Anticommutation bounds for Ising bonds with mixed axes on a 16-site fragment of the simple cubic lattice

With Pauli matrices X, Y, Z on 16 sites, H is the sum of
−3XᵢXⱼ on i–j = 3–8, 4–9, 5–10, 7–12, 13–16
−2ZᵢZⱼ on i–j = 1–4, 4–6, 6–8, 9–11, 9–14, 11–13
−YᵢYⱼ on i–j = 1–2, 2–3, 2–6, 5–6, 6–7, 6–11, 8–13, 10–11, 11–12, 11–15, 14–15, 15–16
Bound its lowest eigenvalue E₀.

Bounds, including those on the stars' eigenvalues, are rounded outwards (lower ones down, upper ones up). Percentages come from the printed bounds.

The 23 terms alone give E₀ ≥ −5×3 − 6×2 − 12×1 = −39. If strings P anticommute in pairs, (Σ cP)² = Σ c². Split H into such groups, and add up their minima:
  −3X₃X₈ − Y₂Y₃ ≥ −√10
  −3X₄X₉ − 2Z₉Z₁₁ ≥ −√13
  −3X₅X₁₀ − Y₅Y₆ ≥ −√10
  −3X₇X₁₂ − Y₁₁Y₁₂ ≥ −√10
  −3X₁₃X₁₆ − 2Z₁₁Z₁₃ − Y₈Y₁₃ ≥ −√14
  −2Z₁Z₄ − Y₁Y₂ ≥ −√5
  −2Z₄Z₆ − Y₂Y₆ ≥ −√5
  −2Z₆Z₈ − Y₆Y₇ ≥ −√5
  −2Z₉Z₁₄ − Y₁₄Y₁₅ ≥ −√5
  the 4 terms left, one by one, ≥ −4
So E₀ ≥ −3×√10 − √13 − √14 − 4×√5 − 4×1 ≥ −29.779.

Halving some terms between two groups does better:
  −1.5X₃X₈ − 2Z₆Z₈ − 0.5Y₈Y₁₃ ≥ −√6.5
  −1.5X₃X₈ − Y₂Y₃ ≥ −√3.25
  −1.5X₄X₉ − Z₉Z₁₁ ≥ −√3.25
  −1.5X₄X₉ − Z₉Z₁₄ ≥ −√3.25
  −1.5X₅X₁₀ − Y₅Y₆ ≥ −√3.25
  −1.5X₅X₁₀ − Y₁₀Y₁₁ ≥ −√3.25
  −1.5X₇X₁₂ − Y₆Y₇ ≥ −√3.25
  −1.5X₇X₁₂ − Y₁₁Y₁₂ ≥ −√3.25
  −1.5X₁₃X₁₆ − 2Z₁₁Z₁₃ − 0.5Y₈Y₁₃ ≥ −√6.5
  −1.5X₁₃X₁₆ − Y₁₅Y₁₆ ≥ −√3.25
  −2Z₁Z₄ − Y₁Y₂ ≥ −√5
  −Z₄Z₆ − Y₂Y₆ ≥ −√2
  −Z₄Z₆ − Y₆Y₁₁ ≥ −√2
  −Z₉Z₁₁ − Y₁₁Y₁₅ ≥ −√2
  −Z₉Z₁₄ − Y₁₄Y₁₅ ≥ −√2
So E₀ ≥ −2×√6.5 − 8×√3.25 − √5 − 4×√2 ≥ −27.415.

Or split H into stars, each with half of each of one site's bonds. Their lowest eigenvalues are at least −1.119 for {1,14}, −1.5 for {2,15}, −1.582 for {3,5,7,10,12,16}, −2.501 for {4,9}, −2.829 for {6,11} and −1.871 for {8,13}, so E₀ ≥ −29.132.

From above, take a stabilizer state with X₃X₈ = X₄X₉ = X₅X₁₀ = X₇X₁₂ = X₁₃X₁₆ = Y₁Y₂ = Y₂Y₆ = Y₆Y₁₁ = Y₁₁Y₁₅ = Y₁₄Y₁₅ = +1. The other 13 terms average 0, as each anticommutes with one of these (Z₁Z₄ with X₄X₉, Z₄Z₆ with X₄X₉, Z₆Z₈ with X₃X₈, Z₉Z₁₁ with X₄X₉, Z₉Z₁₄ with X₄X₉, Z₁₁Z₁₃ with X₁₃X₁₆, Y₂Y₃ with X₃X₈, Y₅Y₆ with X₅X₁₀, …). So E₀ ≤ −5×3 − 5×1 = −20.

A Lanczos vector on 65,536 states certifies E₀ ≤ −24.91083. Relative to that upper bound, the groups are 10% off, the stars 17% and the stabilizer state 20%. A moment bound minimizes ⟨H⟩ requiring only ⟨O†O⟩ ≥ 0, for O in the span of 1 and:
  the 48 single Paulis (39 moments after symmetry): no gain over −39
  the 23 terms, knowing only which anticommute (Lovász): E₀ ≥ −27.098, 8.8% off
  the terms, with their true products (104 moments): E₀ ≥ −27.098, 8.8% off
  + all strings on a site or bond (231 moments, 0.1 s): E₀ ≥ −25.929, 4.1% off
  + products of touching terms (555 moments, 0.5 s): E₀ ≥ −25.133, 0.89% off
  + products of any two terms (2498 moments, 15 s): E₀ ≥ −24.933, 0.089% off

Uncertified means of each type of term:
term | Lovász | last relaxation | a ground state
XX | 0.754 | 0.771 | 0.769
ZZ | 0.702 | 0.638 | 0.639
YY | 0.613 | 0.476 | 0.475